Weighted cluster bounds for the infinite-U Hubbard model on the face-centred cubic lattice at n = 3/4

Spin-½ electrons move on an infinite three-dimensional lattice, and the operators c are projected so that no site is doubly occupied. The bond vectors, in the lattice basis, are (1,0,0), (0,1,0), (0,0,1), (1,0,−1), (1,−1,0), (0,1,−1). Each site has twelve bonds.

  H = −Σ_bonds t T_ij,

with T_ij = Σ_σ (c†_iσ c_jσ + h.c.) and n_i = n_i↑ + n_i↓. Here t = −1. There are n = 3/4 electrons per site, and e is the ground-state energy per site. How well do clusters of 2 to 10 sites bound e from below?

Bounds are rounded outwards (lower ones down, upper ones up), and a tiny safety margin can shift even round values. Unless stated otherwise, gaps and percentages come from the printed numbers.

Single bonds. First write H as a sum of two-site operators h.
  6 per cell: h = T_12. With N = 0 to 2 electrons the lowest levels are 0, −1 and 0.
A bond holds N = 3/2 on average, and the cheapest mixture has N = 1 and 2, with weights 1/2 and 1/2, so e ≥ 6 × [1/2 × (−1) + 1/2 × (0)] = −3.0000.

Upper bounds come from trial states. Uncorrelated sites, filled at random, have energy 0. A Fermi sea with one fixed spin direction on each site (a net spin of 0.38 per site) gives e ≤ −1.2605. Separate rods holding 13/24 of the bonds, in matrix-product states of bond dimension 50, give e ≤ −0.9180. A gap is the distance from a lower bound to −1.2605, relative to the energy 1.2605 gained over the uncorrelated sites.

Anderson's clusters. Averaging a ground state over the lattice's symmetries keeps its energy and gives equivalent terms equal means. So if a cluster operator h has the same total coefficient, for each type of term, as one cell of H − μ Σ n_i, then e − 0.75μ = ⟨h⟩, which is at least the lowest level λ of h over all sectors of particle number and Sᶻ. Each bound has its own best μ, and a cluster's means refer to a mixture of the lowest states of h with the right density. The table gives the lower bound on e when each total is shared equally, and when the shares are optimized. Sites are named by position, so 100 is the site at (1,0,0).
row | sites | shape | bonds | largest sector | equal weights | optimized | gap | seconds
(a) | 000 001 010 | triangle | 3 | 6 | −3.0001 | −3.0001 | 138% | <0.1
(b) | 000 001 010 100 | complete graph | 6 | 12 | −3.0001 | −3.0001 | 138% | <0.1
(c) | 010 011 100 101 110 | four triangles | 8 | 30 | −2.5430 | −2.5223 | 100% | <0.1
(d) | 001 002 010 011 101 | five triangles | 8 | 30 | −2.5597 | −2.4925 | 98% | <0.1
(e) | 001 010 011 100 101 110 | eight triangles | 12 | 90 | −2.2808 | −2.2808 | 81% | <0.1
(f) | 011 012 021 101 110 111 | eight triangles | 11 | 90 | −2.3610 | −2.2121 | 75% | <0.1
(g) | 001 002 010 011 100 101 110 | eleven triangles | 15 | 210 | −2.1685 | −2.1029 | 67% | 0.1
(h) | 011 012 020 021 101 110 111 | ten triangles | 14 | 210 | −2.1917 | −2.0414 | 62% | 0.2
(i) | 002 003 011 012 101 102 110 111 | 14 triangles | 18 | 560 | −2.1762 | −2.0600 | 63% | 0.2
(j) | 010 011 012 020 021 101 110 111 | 13 triangles | 17 | 560 | −2.1420 | −1.9293 | 53% | 0.8
(k) | 000 001 002 010 011 020 100 101 110 | 17 triangles | 21 | 1680 | −2.0232 | −1.9339 | 53% | 0.9
(l) | 011 012 021 101 102 110 111 112 201 | 16 triangles | 20 | 1680 | −2.0480 | −1.8416 | 46% | 0.9
(m) | 001 002 010 011 012 100 101 102 110 111 | 20 triangles | 25 | 4200 | −1.9251 | −1.8123 | 44% | 2
(n) | 011 012 021 101 102 110 111 112 120 201 | 18 triangles | 23 | 4200 | −1.9708 | −1.7762 | 41% | 9
With equal weights (i) loses to some smaller cluster. Optimized, (l) with 9 sites beats every equal-weight row. At equal size, optimized (f) beats (e), (h) beats (g), (j) beats (i), (l) beats (k) and (n) beats (m) despite having fewer bonds.

Number the sites as listed, from 1. Row (c) has bonds 12 13 15 24 25 34 35 45. Its optimized weights, at μ = 1.98, round to
  h = 1.31(T_12 + T_13 + T_24 + T_34)/4 + 4.69(T_15 + T_25 + T_35 + T_45)/4 − 1.98 n_5.
With 0, 1, 2, … electrons the lowest levels are about 0.00, −3.35, −4.007, −4.007, −4.007, −1.98. The proved minimum gives e ≥ −4.0073 + 1.98 × 0.75 = −2.5223.

Row (d) has bonds 12 13 14 15 24 25 34 45. Its optimized weights, at μ = 1.24, round to
  h = 3.15(T_12 + T_15 + T_24 + T_45)/4 + 1.98(T_13 + T_34)/2 + 0.5 T_14 + 0.37 T_25 − 1.03(n_1 + n_4)/2 + 0.13(n_2 + n_5)/2 − 0.34 n_3.
The levels are about 0.00, −2.10, −3.423, −3.426, −3.422, −1.24. The proved minimum gives e ≥ −3.4259 + 1.24 × 0.75 = −2.4959. A separate certificate, not shown, has less rounded coefficients, and its own minimum over all particle numbers gives −2.4925.

Row (f) has bonds 12 13 14 15 16 23 26 36 45 46 56. Its optimized weights, at μ = 1.76, round to
  h = 5.42(T_12 + T_13 + T_14 + T_15 + T_26 + T_36 + T_46 + T_56)/8 + 0.34 T_16 + 0.24(T_23 + T_45)/2 − 1.29(n_1 + n_6)/2 − 0.47(n_2 + n_3 + n_4 + n_5)/4.
The levels are about 0.00, −2.07, −3.534, −3.516, −3.534, −3.531, −1.76. The proved minimum gives e ≥ −3.5337 + 1.76 × 0.75 = −2.2137. A separate certificate with less rounded coefficients gives −2.2121.

Row (l) has bonds 12 13 14 16 17 23 25 27 28 37 45 46 47 49 57 58 59 67 78 79. In its certificate, at μ = 2.52, h is the sum over rows of the coefficient times the average of the operators.
operators | equal share | mean at equal shares (uncertified) | optimized coefficient, rounded
T_ij, total 6:
  T_12, T_14, T_25, T_45 | 1/5 | −0.33 | 0.98
  T_13, T_16, T_23, T_28, T_46, T_49, T_58, T_59 | 2/5 | −0.40 | 0.77
  T_17, T_27, T_47, T_57 | 1/5 | −0.31 | 2.04
  T_37, T_67, T_78, T_79 | 1/5 | −0.25 | 2.21
n_i, total −2.52:
  n_1, n_2, n_4, n_5 | 4/9 | 0.70 | −0.67
  n_3, n_6, n_8, n_9 | 4/9 | 0.80 | −0.39
  n_7 | 1/9 | 0.75 | −1.46
The levels are about 0.00, −2.33, −2.99, −3.31, −3.61, −3.701, −3.731, −3.732, −3.704, −2.52. The proved minimum gives e ≥ −3.7320 + 2.52 × 0.75 = −1.8420. A separate certificate with less rounded coefficients gives −1.8416. Equal weights let ⟨T_37⟩ exceed ⟨T_13⟩ by 0.15, and the optimum brings both to about −0.31.

Reweighting (l) gains 0.2064, or 26% of its gap at equal weights. By the unrounded bounds of separate runs, reweighting only T_ij gives 47% of that gain and only n_i gives 13%.

Result: −1.7762 ≤ e ≤ −1.2605, a gap of 41%. The lower bound comes from row (n), by a separate certificate that is not shown.